Dicke model of 5 qubits

N = 5 qubits with Pauli matrices X, Y, Z couple to an untruncated mode through q = a + a† and y = ΣXᵢ/√N. In units of a's quantum,
H = a†a + 0.75ΣZᵢ + 0.5qy.
Enclose the ground energy E over all spin sectors, and ⟨q²⟩.

Bounds and percentage ranges are rounded outwards (lower ends down, upper ends up), and product states' energies are rounded up. Gaps and percentage errors come from the printed numbers.

With |A|² = A†A, a†a = |a − a†|²/4 + q²/4 − 1/2, so the commuting coordinates x = (q, y) have the potential xᵀKx/4, with K = [1, 1; 1, 0]. The qubits' splitting is Δ = 1.5. If their total spin were an oscillator (Holstein–Primakoff), the squared frequencies would be the eigenvalues of diag(1, 1.5)(K + diag(0, 1.5)), so z² − 3.25z + 0.75 = 0 and z ≈ 0.250, 3.00. The unrounded roots estimate E as (Σ√z − 2.5)/2 − 3.75 ≈ −3.88397. A product state with ⟨X⟩ = 0, and each mode in its best Gaussian state, gives E ≤ −3.7500. Ritz's method on 486 permutation-symmetric states about it gives E ≤ −3.8746, a gain of C ≈ 0.125.

From below, subtract |A|²/4 for one operator A on each mode and each qubit, as if the ground state were a Gaussian in x.
For a: A = (a − a†) + 0.85q + 0.45y. Its commutator leaves (0.85 − 1)/2 = −0.075.
For a qubit: A = −icY + 1.27(X − y/√5) + (0.52q + 1.18y)/√5. Its own X has the weight 1.27 + (1.18 − 1.27)/5 = 1.252, so c = 1.5/1.252 ≈ 1.19808 makes the commutator supply 0.75Z. In the sum over the group, Σ(X − y/√N)² = N − y² and its cross terms cancel, so the group costs 5(c² + 1.27²)/4 ≤ 3.8104.
Let W's rows be the linear forms in x that end each A. What is left of K is
K + diag(0, 1.27²) − WᵀW = [0.0071, 0.0039; 0.0039, 0.018].
That is positive semidefinite, with the nonzero pivots 0.0071, 0.016, so E ≥ −0.075 − 3.8104 = −3.8854.

With more digits, and with parts of W left out:
restriction | lower bound | gap/C | time
no x in the mode's A (adiabatic) | −4.251 | 3.0 | 10 ms
W diagonal | −4.409 | 4.3 | 10 ms
no q in the qubits' A | −4.042 | 1.3 | 10 ms
no y in the mode's A | −3.952 | 0.62 | 10 ms
no restriction | −3.8779 | 0.026 | 10 ms
The oscillator estimate is too low by 4.8% to 7.5% of C.

Re-optimized squares give H + 0.05q² ≥ −3.8089 and H − 0.05q² ≥ −3.9674. Subtracting E ≤ −3.8746 and dividing shows 1.314 ≤ ⟨q²⟩ ≤ 1.856 in the ground state, where a's vacuum has 1.

With one thing changed, and C taken afresh in each row:
change | product state's ⟨X⟩ | its energy | oscillator estimate | E | gap/C
mode–qubit couplings × 0.25 | 0 | −3.7500000 | −3.7563325 | [−3.7563247, −3.7563204] | 6.8e-4
× 0.5 | 0 | −3.750000 | −3.776418 | [−3.776267, −3.776189] | 0.0030
× 0.75 | 0 | −3.75000 | −3.81449 | [−3.81345, −3.81289] | 0.0089
× 1.5 | 0.745 | −4.062 | unstable | [−4.345, −4.228] | 0.70
× 2 | 0.927 | −5.703 | unstable | [−5.926, −5.736] | 5.8
each N × 4 | 0 | −15.0000 | −15.1340 | [−15.1323, −15.1311] | 0.0092
each N × 20 | 0 | −75.00000 | −75.13397 | [−75.13363, −75.13336] | 0.0020